Temple's bound with a proved gap for a 12-site piece of the triangular lattice in the Hubbard model

The sites, with one orbital each, lie on a triangular grid:

 1   2       3
   4   5   6   7
 8       9
  10  11  12

The 17 nearest-neighbour bonds are 1–2, 4–5–6–7, 10–11–12, 1–4, 2–4, 2–5, 3–6, 3–7, 4–8, 5–9, 6–9, 8–10, 9–11 and 9–12. The Hamiltonian is H = −Σ tᵢⱼhᵢⱼ + U Σ nᵢ↑nᵢ↓, where hᵢⱼ = Σσ (c†ᵢσ cⱼσ + h.c.) hops along a bond. The hopping tᵢⱼ is −0.3 on 5–6, and −1 on the other bonds, with U = 0.75.

With six electrons and total spin 0, this finite lattice model has 15,730 multiplets, with energies E₀ ≤ E₁ ≤ …. We bound E₀ from both sides, using only products of the Hamiltonian with vectors.

Bounds are rounded outwards: lower ones (including Temple's ρ) down, and upper ones (the mean energies) up. Differences and percentages come from the printed numbers.

Temple's inequality says that a state with mean energy m and variance σ² gives E₀ ≥ m − σ²/(ρ − m), provided that m < ρ ≤ E₁. It follows from ⟨(H − E₀)(H − ρ)⟩ ≥ 0. A Ritz value for E₁ is an upper bound, so it can't serve as ρ. But the repulsion is positive, so no level Eⱼ falls as U grows, and at U = 0 all are known. The one-electron levels are −2.1784, −1.6859, −1.5071, −1.2150, −1, −0.6574, −0.3505, 0.2311, 1.1695, 1.8681, 2.3484 and 2.9773. Listing their occupations from the lowest up, the free singlets begin:

level | occupations | energy
E₀ | 222 | −10.7428
E₁ | 2211 | −10.4507
E₂ | 2121 | −10.2719
E₃ | 22101 | −10.2357
E₄ | 2202 | −10.1586
E₅ | 21201 | −10.0569
E₆ | 2112 | −9.9798
E₇ | 22011 | −9.9436
E₈ | 221001 | −9.8931
E₉ | 2022 | −9.8010
E₁₀ | 1221 | −9.7794
E₁₁–E₁₂ | 21111 | −9.7648
E₁₃ | 22002 | −9.7286
E₁₄ | 212001 | −9.7143
E₁₅ | 220101 | −9.6010
E₁₆ | 2210001 | −9.5862
E₁₇ | 20211 | −9.5860
E₁₈ | 12201 | −9.5644
E₁₉ | 21102 | −9.5498
E₂₀ | 1212 | −9.4873

The free E₁ gives ρ = −10.451, but at U = 0.75 the best trial state has m = −10.1408517, which is above it. So start from E₂₀ ≥ −9.488 and raise U in steps, with the start and the steps planned from the numerical low spectrum up to the final U. Eⱼ ≥ x means that at most j levels lie below x, so finding i of them in a window under x leaves at most j − i below the window, there and at all larger U. Residuals verify each value to 10⁻⁴ (1.1 s in all, without the planning).

U | known | eigenvalues found below that | conclusion
0.05 | E₂₀ ≥ −9.488 | −9.4996, −9.5331, −9.5376, −9.5532, −9.5572 | E₁₅ ≥ −9.558
0.15 | E₁₅ ≥ −9.558 | −9.5756, −9.5770, −9.6431, −9.6543, −9.6613, −9.6695, −9.7515, −9.8388, −9.8445 | E₆ ≥ −9.845
0.3 | E₆ ≥ −9.845 | −9.8635, −9.8807 | E₄ ≥ −9.881
0.4 | E₄ ≥ −9.881 | −9.9201, −9.9738 | E₂ ≥ −9.974
0.5 | E₂ ≥ −9.974 | −9.9967 | E₁ ≥ −9.997

So ρ = −9.997 is valid at U = 0.75, whereas such a chain from E₉ or E₁₅ is estimated to end near −10.08 or −10.04. The trial states are Lanczos vectors grown from the free ground singlet, which has Σ⟨nᵢ↑nᵢ↓⟩ = 0.049 + 0.036 + 2×0.002 + 0.120 + 0.114 + 0.122 + 0.069 + 0.189 + 0.085 + 0.098 + 0.025 = 0.911, and so m ≈ −10.7428 + 0.75×0.911. The tridiagonal matrix begins with −10.06, −4.57, −4.21, −2.30, 0.79 on its diagonal and 0.56, 2.59, 3.08, 4.78 beside it. Lehmann's bound is Temple's for the vector of the same Krylov space that makes it highest. Widths are shares of the 0.0811 that m gains in all.

Lanczos steps | m ≥ E₀ | σ² | ρ − m | Temple | width | Lehmann | width
0 | −10.0598 | 0.308 | 0.0628 | −15.0 | 6091% | −15.0 | 6091%
1 | −10.115 | 0.0665 | 0.118 | −10.68 | 697% | −10.59 | 586%
2 | −10.129 | 0.0280 | 0.132 | −10.35 | 273% | −10.28 | 186%
3 | −10.134 | 0.0187 | 0.137 | −10.28 | 180% | −10.202 | 84%
4 | −10.1369 | 0.00940 | 0.1399 | −10.205 | 84% | −10.170 | 41%
6 | −10.1393 | 0.00468 | 0.1423 | −10.173 | 42% | −10.152 | 16%
8 | −10.1402 | 0.00157 | 0.1432 | −10.152 | 15% | −10.1445 | 5.3%
10 | −10.1406 | 0.000599 | 0.1436 | −10.1448 | 5.2% | −10.1422 | 2.0%
12 | −10.14074 | 0.000259 | 0.14374 | −10.1426 | 2.3% | −10.14134 | 0.74%
15 | −10.14082 | 0.000093 | 0.14382 | −10.14147 | 0.80% | −10.14100 | 0.22%
20 | −10.1408517 | 0.000013 | 0.1438517 | −10.140943 | 0.11% | −10.140876 | 0.030%

Taking E₀ ≈ −10.1408517, after two steps the upper bound is off by 0.012 and Temple's by 0.21. The inequality allows the admixed states to sit at ρ, 0.144 above E₀, while their typical excitation energy σ²/(m − E₀) is 0.0280/0.012 ≈ 2.3. The numerical E₁ ≈ −9.801 in place of ρ would narrow Temple's last bracket by a factor of 2.36. Temple's last bound is −10.140943, and Lehmann's best gives −10.140876 ≤ E₀ ≤ −10.1408517. This singlet is nondegenerate, with the next at least 0.1438517 higher.